A Delsarte–Yudin test of the axes through an eigenspace embedding of the point graph of a generalized hexagon of order (3, 3) as a ground state of 1/(r² + 1)² on ℝP¹⁰³

N = 364 undirected axes in ℝ¹⁰⁴ act as classical particles. Two at an angle θ have the distance r = sin θ. The energy E sums 1/(r² + 1)² over all 66066 pairs, and E₀ is its minimum. The candidate is the axes through the vertices of the point graph of a generalized hexagon of order (3, 3), which is distance-regular with intersection array {12, 9, 9; 1, 1, 4}, projected on the eigenspace 5 of its adjacency matrix and normalized.

Bounds are rounded outwards (lower ones down, upper ones up). Unlike other decimals, differences from a bound (also as percentages) use its printed value.

A vertex has 12, 108, 243 others at graph distances 1, 2, 3. The eigenvalue equation for the inner products t_i at distance i reads 12t₁ = 5, 1 + 2t₁ + 9t₂ = 5t₁, t₁ + 2t₂ + 9t₃ = 5t₂, so they are 5/12, 1/36, −1/27. Their squares sum to 7/2 over all vertices, which confirms the dimension 364/(7/2) = 104. For axes these inner products are squared.

With t = cos²θ, a pair has f(t) = 1/(2 − t)². The zonal polynomials of ℝP¹⁰³ are P₁ = (104t − 1)/103, P₂ = (3816t² − 212t + 1)/3605, P₃ = (88704t³ − 11880t² + 324t − 1)/77147, P₄ = (1551616t⁴ − 374528t³ + 24640t² − 440t + 1)/1201289, P₅ = (66578432t⁵ − 24966912t⁴ + 2962176t³ − 127680t² + 1680t − 3)/44447693, … Decimals are calculated from unrounded values, and then rounded.
t | partners n | f | P₁ | P₂ | P₃ | P₄ | P₅
1/1296 | 108 | 0.250193 | −149/16686 | 559/2402784 | −62/6318243 | 5.6189×10⁻⁷ | −4.0010×10⁻⁸
1/729 | 243 | 0.2503433 | −625/75087 | 6043/30410235 | −7.4881×10⁻⁶ | 3.6780×10⁻⁷ | −2.0882×10⁻⁸
25/144 | 12 | 20736/69169 | 307/1854 | 3259/148320 | 1867/892701 | 9.7439×10⁻⁵ | −5.4038×10⁻⁶
So E/N = ½ Σ n f = 45.72586. The candidate's structure factors S_k = 1 + Σ n P_k are S₁ = 0, S₂ = 669319/500580, S₃ = 1.0222, S₄ = 1.0013, S₅ = 0.99993, so it's a 1-design. Any configuration's S_k are sums of squares, and for h = Σ c_k P_k,
2E/N = 364c₀ − h(1) + Σ n (f − h) + Σ_(k≥1) c_k S_k.
A bound needs h ≤ f and c₁, c₂, … ≥ 0.

Interpolating f at its own 1/1296, 1/1296, 1/729, 1/729, 25/144, 25/144 gives Newton coefficients 0.250193, 0.2502896, 0.1878648, 0.1253354, 0.08740166, 0.05813581, and h = 0.2524565 + 0.2584075 P₁ + 0.1942626 P₂ + 0.1272222 P₃ + 0.07653947 P₄ + 0.03881141 P₅. It proves E₀/N ≥ 45.4732, and misses the candidate by (c₂S₂ + c₃S₃ + c₄S₄ + c₅S₅)/2 ≈ 0.253.

With S₁ = 0 the 363 partners have the mean t = 5/726, so Jensen's inequality suggests a tangent nearby. At t = 1/100, f = 10000/39601 and f′ = 0.2537878, so the tangent is h = 0.2524213 + 0.2513475 P₁. The slack f − h = (10000/7880599)(t − 1/100)²(599 − 200t)/(2 − t)² is nonnegative on [0, 1). Hence E₀/N ≥ (364c₀ − h(1))/2 ≈ (364 × 0.2524213 − 0.5037688)/2, and
45.6887 ≤ E₀/N ≤ 45.7259.

These bounds differ by 0.0372, which is 39% of the 0.0950 saved over random positions. Of the slack, 2.4% comes from t = 1/1296, 4.6% from t = 1/729 and 93.0% from t = 25/144.